28 electrons in a two-dimensional parabolic dot

N = 28 electrons have H = Σ½(pᵢ² + rᵢ²) + ΣV(rᵢⱼ) on ℝ², in oscillator units, with V = 2/r for each of 378 pair distances r. The ratio of the oscillator length to the effective Bohr radius is thus 2. E is the ground-state energy.

Bounds are rounded outwards (lower ones down, upper ones up), and the constants in the tangent and Onsager bounds in the safe direction. Gaps come from the printed numbers.

Filling shells gives 2 × 1 + 4 × 2 + 6 × 3 + 8 × 4 + 8 × 5 = 100 for V = 0, of which 99 is internal. Keeping fractions x of the internal kinetic energy and y of the trap leaves 99√(xy).

Tangent: convexity in r² gives 1/r ≥ 3/(2 × 4.1) − r²/(2 × 4.1³). Over 378 pairs that uses 28 × 2/4.1³ ≤ 0.81253 of the trap, so E ≥ 1 + 99√0.18747 + 1134/4.1, at least 320.45.

Pairs: give them 0.3 of the kinetic energy and 0.88 of the trap, as 0.6p²/28 + 0.88r²/56 + 2/r each. Its levels are certified to be at least 0.7831 if even and 0.7845 if odd, and the Young diagram [2¹⁴] allows the most even pairs, (378 − 168)/2 = 105. So E ≥ 1 + 99√(0.7 × 0.12) + 105 × 0.7831 + 273 × 0.7845 ≥ 326.08. Giving them everything, as Hall and Post do, yields 322.03.

Onsager: centre a countercharge 28 on the centre of mass, ρ = 0, with surface density ∝ √(5.4² − ρ²). In the plane its potential is at least 21π(1 − ρ²/58.32)/5.4, and its self-energy is 235.2π/5.4. Spreading each electron on a sphere of radius 5.4/√84 costs at most √84/5.4. As field energy is positive, ΣV + 0.83795 × ½Σρᵢ² ≥ 2 × (205.250 − 47.524) up to rounding, so E ≥ 1 + 99√0.16205 + 315.452, at least 356.30.

From above, average the C(10, 8) determinants of least quanta at internal frequency Ω. By relative quanta q, with 1/r in units of √(πΩ/2):
q | pairs | ⟨1/r⟩ | product
0 | 959/32 | 1 | 29.969
1 | 2681/24 | 1/2 | 55.854
2 | 1799/48 | 1/2 | 18.740
3 | 96 | 3/8 | 36.000
4 | 25 | 3/8 | 9.375
5 | 411/8 | 5/16 | 16.055
6 | 497/48 | 5/16 | 3.236
7 | 175/12 | 35/128 | 3.988
8 | 49/32 | 35/128 | 0.419
The sum is 173.636, so the energy is 1 + 49.5(Ω + 1/Ω) + 435.241√Ω, and Ω = 0.34 gives E ≤ 417.21.

Relative to the shift 417.21 − 100, the gaps are 31% for the tangent, 29% for pairs and 19% for Onsager, so 356.30 ≤ E ≤ 417.21.

For other N:
N | free | tangent point | tangent bound | radius | Onsager | Ω | upper
14 | 36 | 3.3 | 100.17 | 4.4 | 102.32 | 0.39 | 128.24
27 | 95 | 4.05 | 301.66 | 5.35 | 334.08 | 0.35 | 392.42
29 | 105 | 4.15 | 339.64 | 5.45 | 379.09 | 0.34 | 442.57
56 | 280 | 5.1 | 1016.96 | 6.65 | 1205.44 | 0.3 | 1346.04